Quantum Max Cut on a closed ladder of 7 rungs with crossed diagonals

On 14 qubits, hᵢⱼ = (1 − SWAPᵢⱼ)/2 projects on a singlet. Bound the top eigenvalue λ of Σ hᵢⱼ over the 35 edges 1–2, 1–7, 1–8, 1–9, 1–14, 2–3, 2–8, 2–9, 2–10, 3–4, 3–9, 3–10, 3–11, 4–5, 4–10, 4–11, 4–12, 5–6, 5–11, 5–12, 5–13, 6–7, 6–12, 6–13, 6–14, 7–8, 7–13, 7–14, 8–9, 8–14, 9–10, 10–11, 11–12, 12–13, 13–14.

Bounds are rounded outwards (lower ones down, upper ones up). Percentages come from the printed bounds, and the share of λ that the matching achieves is rounded down.

Any state's score bounds λ from below. A maximum cut, {1,3,5,8,10,12,14} | {2,4,6,7,9,11,13}, misses 1–8, 1–14, 2–9, 3–10, 4–11, 5–12, 6–7, 6–13, 7–13, 8–14, and scores 25/2 as a product state. Singlets on the matching 1–14, 2–10, 3–11, 4–12, 5–13, 6–7, 8–9 leave 1/4 on the other edges, and score 7 + 28/4 = 14.

From above, a star of d edges has Σh ≤ (d+1)/2, so the positive parts of 2⟨h⟩ − 1 form a fractional matching. Its dual, yᵢ + yⱼ ≥ 1 with y = 1/2 on every vertex, gives λ ≤ (35 + 7)/2 = 21.

Squares of Hermitian operators are nonnegative, and expand by h² = h and {hᵢⱼ, hᵢₖ} = (hᵢⱼ + hᵢₖ − hⱼₖ)/2. Images are under the 1792 symmetries generated by (3 10), (7 14), (6 13), (5 12), (1 2)(3 7)(4 6)(8 9)(10 14)(11 13) and (1 7 6 5 4 3 2)(8 14 13 12 11 10 9).
  (5 − 2(h₁,₂ + h₁,₇ + h₁,₈ + h₁,₉ + h₁,₁₄))² = 25 − 8(h₁,₂ + h₁,₇ + h₁,₈ + h₁,₉ + h₁,₁₄) − 2(h₂,₇ + h₂,₈ + h₂,₉ + h₂,₁₄ + h₇,₈ + h₇,₉ + h₇,₁₄ + h₈,₉ + h₈,₁₄ + h₉,₁₄), weight 1, 14 images
The weighted sum is ≥ 0, with constant 14×25 = 350. Dropping non-edges, each coefficient of −h should reach 20:
  28 edges like 1–2: 2×8 + 2×2 = 20
  7 edges like 1–8: 2×8 + 4×2 = 24
So λ ≤ 350/20 = 17.5.

Diagonalization certifies 16.5721 ≤ λ ≤ 16.5722. Measured from the lower end, the stars are 27% off and these squares 5.6%. At level k of a hierarchy, a semidefinite program finds the best sum of squares of degree-k polynomials in Paulis or swaps:
  Pauli level 1 (4 moments): λ ≤ 22.4204, 35% off
  swap level 1 (40 moments, 0.1 s): λ ≤ 16.7940, 1.3% off
  Pauli level 2 (40 moments, 0.2 s): λ ≤ 16.6407, 0.41% off

Uncertified ⟨h⟩ at swap level 1 (in brackets, the top eigenstate), for one edge of each symmetry class: 0.60 (0.59) on 1–2, 0.01 (0.00) on 1–8.

Total spin 7 scores 0. For each lower total spin S, the top eigenvalue, and its bound from swap level 1 with ⟨hS²⟩ = S(S+1)⟨h⟩ imposed:
  S = 6, irrep [13,1], dimension 14 − 1 = 13: x/2 ≈ 3.802, where x³ − 14x² + 56x − 56 = 0; bound 4.030
  S = 5, irrep [12,2], dimension 91 − 14 = 77: 7.247; bound 7.758
  S = 4, irrep [11,3], dimension 364 − 91 = 273: 10.145; bound 10.860
  S = 3, irrep [10,4], dimension 1001 − 364 = 637: 12.529; bound 13.274
  S = 2, irrep [9,5], dimension 2002 − 1001 = 1001: 14.391; bound 15.084
  S = 1, irrep [8,6], dimension 3003 − 2002 = 1001: 15.715; bound 16.280
  S = 0, irrep [7,7], dimension 3432 − 3003 = 429: 16.572; bound 16.794
Only S = 0 has a bound reaching λ.

By the printed squares alone, the matching achieves 14/17.5 ≥ 80.0% of λ.